Moment hierarchy for the spin-5/2 Heisenberg model on the Lieb lattice

Spins 5/2 sit on the infinite Lieb lattice (a square lattice with an extra site on every bond). Its 2D cell has three sites (A, B1, B2), and B1(0,1) is B1 shifted by (0,1) cells. Each cell's four bonds are equivalent, with J = 1: A–B1, A–B1(0,1), A–B2, A–B2(1,0).
H = Σ J Sᵢ·Sⱼ counts each bond once, with ħ = 1. Bound the ground-state energy per site, e.

Bounds and proved ranges are rounded outwards (lower ends down, upper ends up). Gaps and percentages come from the printed numbers.

Let c be the mean of ⟨S·S⟩ over the bonds. Then e = (4/3)c. Squares give a first bound. Their four-spin terms cancel by S×S = iS, and an unbonded pair is given its extreme S·S.
Let S be A's spin, and L the sum over B1, B1(0,1), B2, B2(1,0). For U = −11S − 2.5 L + iS×L and V = 27.5 + S·L,
  0 ≤ U†·U + V² = 1815 + 126S·L + 15L².
On average S·L = 4c and L² ≤ 110, so 504c ≥ −3465.
Multiplying by 0.002646 gives e ≥ −9.16839 + R, with the remainder R = −0.00026 c (rounded away from zero). Since c ≤ 25/4, R ≥ −0.00163. So e ≥ −9.1701.

Any state bounds e from above. These repeat a unit along the given cell vectors, perhaps with commuting or disjoint gates on top, so that interval arithmetic can evaluate them on the infinite lattice.
optimized unit | repeated by | e ≤
three unentangled spins | (1,0) (0,1) | −8.3333
three spins with 4 commuting gates exp(−iθSᶻSᶻ), one a bond, in local axes | (1,0) (0,1) | −8.9070
one 6-site cluster | (1,0) (0,2) | −8.7320
two 6-site clusters joined by four 2-site gates | (2,0) (0,2) | −8.9139

The matrix ⟨P†Q⟩ over any list of operators is positive semidefinite in every state. A ground state averaged over symmetries keeps its energy, so entries can be equated under translations and 8 point operations, and many vanish or coincide by spin symmetries and time reversal. Optimizing over the remaining entries, or moments, is a semidefinite program, whose dual certificate is verified in interval arithmetic. Lists are centred on A and B1, with 1 included, and reach is the sum of an operator's sites' distances from the centre, in bonds. For example, with A, B1, B2 as sites 0 to 2, the matrix's real part, summed over components, includes
P \ Q | S₀ | S₁ | S₂ | iS₀×S₁ | iS₀×S₂
S₀ | 35/4 | c | c | −c | −c
S₁ | c | 35/4 | ⟨S₁·S₂⟩ | c | 0
S₂ | c | ⟨S₁·S₂⟩ | 35/4 | 0 | c
iS₀×S₁ | −c | c | 0 | 1225/16 − c − ⟨(S₀·S₁)²⟩ | (35/4)⟨S₁·S₂⟩ − Re⟨(S₀·S₁)(S₀·S₂)⟩
iS₀×S₂ | −c | 0 | c | (35/4)⟨S₁·S₂⟩ − Re⟨(S₀·S₁)(S₀·S₂)⟩ | 1225/16 − c − ⟨(S₀·S₂)²⟩

rung | operators added (how many at each centre) | moments | e ≥ | relative gap to −8.9139 | seconds
1 | Sᵢ to reach 1 (5+3) | 4 | −11.6667 | 31% | <0.1
2 | Sᵢ to reach 8 (105+111) | 123 | −11.6667 | 31% | 0.2
3 | Sᵢ·Sⱼ on bonds to reach 9 (52+46) | 192 | −11.6667 | 31% | 0.3
4 | Sᵢ×Sⱼ on bonds to reach 11 (72+72) | 380 | −9.1830 | 3.0% | 1
5 | rank-2 SᵢSⱼ on bonds to reach 9 (52+46) | 380 | −9.1830 | 3.0% | 1
6 | products of spins two steps apart to reach 4 (66+57) | 837 | −9.0485 | 1.5% | 2
7 | three-spin products to reach 5 (40+52) | 1397 | −9.0335 | 1.3% | 4
8 | Sᵢ·Sⱼ on bonds to reach 15 (128+128); Sᵢ×Sⱼ on bonds to reach 15 (128+128); rank-2 SᵢSⱼ on bonds to reach 15 (128+128); products of spins two steps apart to reach 10 (366+333); three-spin products to reach 10 (200+156) | 4257 | −9.0317 | 1.3% | 85
Rank 2 is the symmetric traceless part of the tensor product, and pairs two steps apart get all three products. Three-spin products live on connected triples, as Sᵢ(Sⱼ·Sₖ) and Sᵢ·(Sⱼ×Sₖ). The levels of a four-arm star require 4c ≥ −27.5, but rungs 1, 2 and 3 have −35.000, −35.000 and −35.000. Rung 4 has −27.549, which still falls just short.

Starting from rung 7's −9.0335, each group of operators is either dropped or extended by one shell, and the extensions' gains were used to choose rung 8:
operators | e ≥ if dropped | next reach (how many) | moments | e ≥ if extended
Sᵢ | −9.0599 | not run | – | –
Sᵢ·Sⱼ on bonds | −9.0406 | 11 (72+72) | 1457 | −9.0335
Sᵢ×Sⱼ on bonds | −9.2080 | 13 (100+94) | 1534 | −9.0334
rank-2 SᵢSⱼ on bonds | −9.0335 | 11 (72+72) | 1457 | −9.0335
products of spins two steps apart | −9.0409 | 6 (150+117) | 1678 | −9.0324
three-spin products | −9.0485 | 6 (88+76) | 1777 | −9.0324
Dropping Sᵢ×Sⱼ on bonds costs most, 0.1745 or 146% of that rung's gap. Adding products of spins two steps apart gained 0.1345 at first, but only 0.0074 of that is lost by dropping them now.

Rung 8 raises the −9.1701 worked out above to −9.0317, with a separate certificate that isn't printed. So −9.0317 ≤ e ≤ −8.9139, which is 0.5806 to 0.6984 below the unentangled state's −8.3333. Quantum Monte Carlo on 972 sites at temperature 1/20 gives an uncertified −9.0222 ± 0.0022, 8.1% of the way from the lower bound to the upper. Minimizing and maximizing a mean under rung 7 and e ≤ −8.9139 bounds it too.
symmetry-averaged mean | rung 8, uncertified | proved range
S·S on A–A(1,0) (2 steps) | 5.606 | 4.811 to 6.076
S·S on A–B1(1,0) (3 steps) | −5.641 | −6.184 to −4.745
S·S on A–B1(0,−1) (3 steps) | −5.626 | −6.270 to −4.558
S·S on A–A(1,1) (4 steps) | 5.349 | 4.013 to 6.055
S·S on A–A(2,0) (4 steps) | 5.296 | 3.545 to 6.094